Pairing of 10 active neutrons in orbits of a spherical Nilsson potential: quasi-spin bounds

Above a frozen core, the model keeps six levels (1s1/2, 0d3/2, 0f7/2, 1p3/2, 0f5/2, 1p1/2) at ε = 0, 0.5, 5.3, 7.9, 8.6, 9.3 MeV, with room for Ω = 1, 2, 4, 2, 3, 1 time-reversed pairs. All 10 neutrons are paired (seniority 0). With p_j pairs in level j, and S₊ = Σ S_j₊ creating a pair in any state,
H = p₂ + 10.6 p₃ + 15.8 p₄ + 17.2 p₅ + 18.6 p₆ − G S₊S₋, G = 1 MeV.
Bound the lowest energy E in this sector.

Bounds are rounded outwards (lower ones down, upper ones up), and the terms that go into them to the safe side. Gaps come from the printed numbers, unless stated otherwise.

The levels are quasi-spins 1/2, 1, 2, 1, 3/2, 1/2, with S_j₊S_j₋ = p_j(Ω_j − p_j + 1). The Fermi sea p = (1, 2, 2, 0, 0, 0) gives E ≤ 23.2 − 1·(1·1 + 2·1 + 2·3) = 14.2. The total quasi-spin is ≤ 13/2, so its Casimir gives S₊S₋ ≤ 5·9 = 45 and E ≥ 23.2 − 1·45 = −21.8. The state φ that attains 45 fills each level to 5/13, and has energy (5/13)·146.2 − 45 ≤ 11.24.

Cauchy–Schwarz. With weights w = 0.14, 0.2, 0.27, 0.14, 0.19, 0.06 of sum 1, S₊S₋ ≤ Σ S_j₊S_j₋/w_j, so H ≥ Σ f_j(p_j) with convex f_j:
f₁ = −(1/0.14) p(2 − p), increments −7.14
f₂ = p − (1/0.2) p(3 − p), increments −9.00, 1.00
f₃ = 10.6 p − (1/0.27) p(5 − p), increments −4.21, 3.19, 10.60, 18.01
f₄ = 15.8 p − (1/0.14) p(3 − p), increments 1.51, 15.80
f₅ = 17.2 p − (1/0.19) p(4 − p), increments 1.41, 11.94, 22.46
f₆ = 18.6 p − (1/0.06) p(2 − p), increments 1.93
The 5 smallest increments end at 1.41 (next: 1.51) and give p = (1, 2, 1, 0, 1, 0), so E ≥ −7.143 − 8 − 4.215 + 0 + 1.41 + 0 ≥ −17.95.

Schur complement. The state φ draws 5 of 13 places without replacement, so its energy variance is (5·8/12)·[2184.2/13 − (146.2/13)²] ≤ 138.465. Orthogonal to φ the quasi-spin is ≤ 11/2, so S₊S₋ ≤ 4·8 and H ≥ 23.2 − 1·32 = −8.8. With φ's energy rounded down, the lower root of (11.23 − E)(−8.8 − E) = 138.465 gives E ≥ −14.24.

Two-level pieces. Write H as a sum of five pieces, each with one step of the spectrum and a share of G, so that E is at least the sum of their minima. With q pairs above level k, a piece is tridiagonal in q, for two quasi-spins that Perron–Frobenius makes maximal.
k | piece | quasi-spins | q | lowest ≥
1 | 1 q − 0.01 S₊S₋ | 1/2, 6 | 4 to 5 | 3.625
2 | 9.6 q − 0.56 S₊S₋ | 3/2, 5 | 2 to 5 | 4.115
3 | 5.2 q − 0.36 S₊S₋ | 7/2, 3 | 0 to 5 | −8.695
4 | 1.4 q − 0.06 S₊S₋ | 9/2, 2 | 0 to 4 | −1.775
5 | 1.4 q − 0.01 S₊S₋ | 6, 1/2 | 0 to 1 | −0.403
Piece 1 has diagonal (3.63, 4.6) and off-diagonal −0.01·(√40). Shifted by −3.625, its pivots are 0.00500, 0.18 > 0.
Piece 2 has diagonal (7.44, 13.12, 21.04, 31.2) and off-diagonal −0.56·(√72, √112, √90). Shifted by −4.115, its pivots are 3.33, 2.21, 1.06, 0.53 > 0.
Piece 5 has diagonal (−0.4, 1.03) and off-diagonal −0.01·(√40). Shifted by 0.403, its pivots are 0.00300, 0.10 > 0.
Summing all five, E ≥ −3.14.

Barta. No off-diagonal element of H is positive, so E is at least the least local energy Hψ/ψ of any ψ > 0. With the amplitude Π x_j^p_j on each placement of the 5 pairs, Hψ/ψ = Σ 2ε_j p_j − G[5 + (Σ p_j/x_j)(Σ (Ω_j − p_j) x_j)]. For x = 1, 1, 0.468, 0.333, 0.312, 0.293, the five lowest of the 101 fillings p and the highest are
(0, 0, 0, 2, 3, 0): 83.2 − 1·(5 + 15.622·5.165) ≥ −2.49
(0, 0, 0, 2, 2, 1): 84.6 − 1·(5 + 15.8293·5.184) ≥ −2.46
(0, 0, 0, 1, 3, 1): 86 − 1·(5 + 16.032·5.205) ≥ −2.45
(1, 2, 2, 0, 0, 0): 23.2 − 1·(5 + 7.274·2.831) ≥ −2.40
(0, 0, 1, 2, 2, 0): 76.6 − 1·(5 + 14.5531·5.009) ≥ −1.30
(0, 2, 0, 0, 2, 1): 55 − 1·(5 + 11.8233·3.85) ≥ 4.48
So E ≥ −2.49.

The projected BCS state (S₁₊ + 0.94 S₂₊ + 0.42 S₃₊ + 0.27 S₄₊ + 0.25 S₅₊ + 0.23 S₆₊)⁵|0⟩/5! has a squared norm of about 0.844, the t⁵ coefficient of (1 + t) (1 + 0.8836 t)² (1 + 0.1764 t)⁴ (1 + 0.0729 t)² (1 + 0.0625 t)³ (1 + 0.0529 t). It has ⟨p⟩ ≈ 0.812, 1.58, 1.56, 0.390, 0.512, 0.147 and, from unrounded values, Σ 2ε_j⟨p_j⟩ ≤ 35.794 and ⟨S₊S₋⟩ ≥ 35.2389, so E ≤ 35.794 − 1·35.2389 ≤ 0.556. Barta's least and greatest local energies Hψ/ψ for a converged ψ > 0 (101 components, 20 ms) give 0.520 ≤ E ≤ 0.521, with ⟨p⟩ ≈ 0.813, 1.58, 1.56, 0.399, 0.507, 0.144. That upper bound is a gain of 13.679 MeV on the sea, of which this projected state misses 0.26%.

The column G = 1 gives the gap from each lower bound above to 0.521, as a share of that gain. The other two use their own gains, and retuned, unrounded bounds.
method | G = 0.25 | G = 1 | G = 4 | time
Casimir | 1225% | 163% | 27% | <1 ms
Cauchy–Schwarz | 657% | 135% | 68% | 0.1 s
Schur | 1349% | 108% | 2.6% | <1 ms
two-level pieces | 291% | 27% | 1.2% | 0.2 s
Barta | 145% | 22% | 0.89% | 30 ms